Order of two Bloch levels at Γ in a hexagonal lattice with plane group p31m

A particle in the infinite continuum has H = −∇² + V, with

V = C₁ − 0.5 C₂
C₁ = cos 2x + cos 2y + cos(2x − 2y)
C₂ = sin(3x − 2y) + sin(3x − y) − sin(2x − 3y) − sin(2x + y) − sin(x − 3y) − sin(x + 2y)

The coordinates are the phases bᵢ·r of the cell's reciprocal basis, so ∇² = ∂x² + ∂x∂y + ∂y², with energies in units of ħ²b₁²/2m. Reciprocal vectors G = (h, j) have integer entries, and |G|² = h² + hj + j².

At Bloch vector k = (0, 0), sector A is even under (x, y) → (−x, −x + y) and (y, x). Sector B is odd under (−x, −x + y) and (y, x). Bound their lowest levels, E_A and E_B, and Δ = E_B − E_A.

Bounds are rounded outwards (lower ones down, upper ones up). Percentages, and bounds on Δ for this V, come from the printed numbers.

Term by term V ≥ −(1×3 + 0.5×6) = −6, and subdividing the cell proves V ≥ v = −3.12.

Sector A has symmetrized waves of kinetic energy 0, 1, 3, …, of which nine are needed.

function | kinetic energy t | mean square
f₁ = 1 | 0 | 1
f₂ = sin(2x − y) − sin(x − 2y) − sin(x + y) | 3 | 3/2
f₃ = cos 2x + cos 2y + cos(2x − 2y) | 4 | 3/2
f₄ = sin(3x − 2y) + sin(3x − y) − sin(2x − 3y) − sin(2x + y) − sin(x − 3y) − sin(x + 2y) | 7 | 3
f₅ = cos(4x − 2y) + cos(2x − 4y) + cos(2x + 2y) | 12 | 3/2
f₆ = sin(4x − 3y) + sin(4x − y) − sin(3x − 4y) − sin(3x + y) − sin(x − 4y) − sin(x + 3y) | 13 | 3
f₇ = cos 4x + cos 4y + cos(4x − 4y) | 16 | 3/2
f₈ = sin(5x − 3y) + sin(5x − 2y) − sin(3x − 5y) − sin(3x + 2y) − sin(2x − 5y) − sin(2x + 3y) | 19 | 3
f₉ = sin(5x − 4y) + sin(5x − y) − sin(4x − 5y) − sin(4x + y) − sin(x − 5y) − sin(x + 4y) | 21 | 3

C₁f₁ = f₃
C₂f₁ = f₄
Vf₁ = f₃ − 0.5 f₄
C₁f₃ = (3/2) f₁ + f₃ + f₅ + (1/2) f₇
C₂f₃ = −f₂ − (1/2) f₆ + (1/2) f₈ + (1/2) f₉
Vf₃ = 1.5 f₁ + 0.5 f₂ + f₃ + f₅ + 0.25 f₆ + 0.5 f₇ − 0.25 f₈ − 0.25 f₉

So f₁ has energy θ = 0, and squared couplings (after normalization) w₃ = 1²×(3/2) = 1.5 and w₄ = 0.5²×3 = 0.75. Orthogonal to f₁ and f₃, H ≥ t + v ≥ 1 − 3.12 = −2.12. So E = −2.13 is a lower bound if the Schur complement of H − E on f₁ and f₃ is nonnegative. Each other function lowers that by at most the product of its couplings over t + v − E, which leaves [[a, b], [b, c]], with
a = 2.13 − 0.75/6.01 ≥ 2.005
c = 10.695 − 0.375/2.01 − 1.5/11.01 − 0.1875/12.01 − 0.375/15.01 − 0.1875/18.01 − 0.1875/20.01 ≥ 10.311
b = 1.5
As a > 0 and ac ≥ b², E_A ≥ −2.13. From above, f₁ + u f₃ has energy (3 u + 7.5 u²)/(1 + 1.5 u²), and u = −0.19 gives E_A ≤ −0.28.

Sector B starts at t = 1, 4, 7, …, of which ten are needed.

function | t | mean square
g₁ = sin x − sin y − sin(x − y) | 1 | 3/2
g₂ = cos(3x − 2y) − cos(3x − y) − cos(2x − 3y) + cos(2x + y) + cos(x − 3y) − cos(x + 2y) | 7 | 3
g₃ = sin(3x − 2y) − sin(3x − y) + sin(2x − 3y) − sin(2x + y) − sin(x − 3y) + sin(x + 2y) | 7 | 3
g₄ = sin 3x − sin 3y − sin(3x − 3y) | 9 | 3/2
g₅ = cos(4x − 3y) − cos(4x − y) − cos(3x − 4y) + cos(3x + y) + cos(x − 4y) − cos(x + 3y) | 13 | 3
g₆ = sin(4x − 3y) − sin(4x − y) + sin(3x − 4y) − sin(3x + y) − sin(x − 4y) + sin(x + 3y) | 13 | 3
g₇ = sin(5x − 3y) − sin(5x − 2y) + sin(3x − 5y) − sin(3x + 2y) − sin(2x − 5y) + sin(2x + 3y) | 19 | 3
g₈ = cos(5x − 4y) − cos(5x − y) − cos(4x − 5y) + cos(4x + y) + cos(x − 5y) − cos(x + 4y) | 21 | 3
g₉ = sin(5x − 4y) − sin(5x − y) + sin(4x − 5y) − sin(4x + y) − sin(x − 5y) + sin(x + 4y) | 21 | 3
g₁₀ = cos(6x − 4y) − cos(6x − 2y) − cos(4x − 6y) + cos(4x + 2y) + cos(2x − 6y) − cos(2x + 4y) | 28 | 3

C₁g₁ = −(1/2) g₁ + (1/2) g₃ + (1/2) g₄
C₂g₁ = −(1/2) g₂ + (1/2) g₅
Vg₁ = −0.5 g₁ + 0.25 g₂ + 0.5 g₃ + 0.5 g₄ − 0.25 g₅
C₁g₃ = g₁ + g₄ + (1/2) g₆ − (1/2) g₇ + (1/2) g₉
C₂g₃ = −g₂ − g₈ − (1/2) g₁₀
Vg₃ = g₁ + 0.5 g₂ + g₄ + 0.5 g₆ − 0.5 g₇ + 0.5 g₈ + 0.5 g₉ + 0.25 g₁₀

Here θ = 1 − 0.5 = 0.5, and w₂ = 0.25²×2 = 0.125, w₃ = 0.5²×2 = 0.5, w₄ = 0.5² = 0.25 and w₅ = 0.25²×2 = 0.125. Keeping g₁ and g₃, with E = 0.351 below 4 − 3.12:
a = 0.149 − 0.125/3.529 − 0.25/5.529 − 0.125/9.529 ≥ 0.0552
c = 13.298 − 0.5/3.529 − 1/5.529 − 0.5/9.529 − 0.5/15.529 − 1/17.529 − 0.125/24.529 ≥ 12.8286
|b| = |1 − 0.25/3.529 − 0.5/5.529| ≤ 0.8388
As a > 0 and ac ≥ b², E_B ≥ 0.351. From above, g₁ + u g₃ has energy (0.5 + 2 u + 14 u²)/(1 + 2 u²), and u = −0.076 gives E_B ≤ 0.424.

So far 0.631 ≤ Δ ≤ 2.554, which already puts A lower. Now let P project on a sector's n functions of least kinetic energy, listed above or not. Ritz's upper bound ignores the rest. Schur's lower bound keeps the couplings to them, but lowers V to −3.12 among them. Aronszajn's lowers W = V + 3.12 ≥ 0 to WP(PWP)⁻¹PW, and also bounds the second level, which Temple's inequality needs.

sector | n | Ritz (upper) | Schur | Aronszajn | Temple | (upper − best lower)/splitting | time
A | 1 | 0.00 | −2.13 | −2.13 | no bound | 271% | 3 ms
A | 4 | 0.00 | −1.02 | −0.79 | −3.24 | 100% | 4 ms
A | 10 | −0.4010 | −0.4079 | −0.4075 | −0.4860 | 0.83% | 4 ms
A | 22 | −0.406630 | −0.406648 | −0.406648 | −0.407140 | 0.0023% | 5 ms
A | 49 | −0.40664602 | −0.40664604 | −0.40664604 | −0.40664618 | 2.5×10⁻⁶% | 8 ms
B | 1 | 0.50 | 0.26 | 0.28 | −2.14 | 28% | 3 ms
B | 4 | 0.411 | 0.364 | 0.366 | 0.290 | 5.7% | 4 ms
B | 10 | 0.38070 | 0.38010 | 0.38012 | 0.37659 | 0.074% | 4 ms
B | 22 | 0.38019818 | 0.38019763 | 0.38019763 | 0.38018941 | 7.0×10⁻⁵% | 4 ms

Hence 0.78684365 ≤ Δ ≤ 0.78684422, and A is lower. Among all the levels at this k (uncertified), E_A is band 1 and E_B is band 4.

First-order perturbation theory gives Δ = 0.5. Second order gives 0 − 1.5/4 − 0.75/7 ≈ −0.482 for A, which is provably too low, by about 9.6% of |Δ|. For B it gives 0.5 − 0.625/6 − 0.25/8 − 0.125/12 ≈ 0.354, which is provably too low, by about 3.3% of |Δ|.

By Hellmann–Feynman, ⟨C⟩ is a level's slope in that term's amplitude. Every term has mean 0 in f₁. The means in the converged states are uncertified, and the last column is proved.

term | mean in state A | in g₁ | in state B | Δ without the term
C₁ | −0.51 | −1/2 | −0.67 | [1.07, 1.08]
C₂ | 0.50 | 0 | 0.09 | [0.691, 0.692]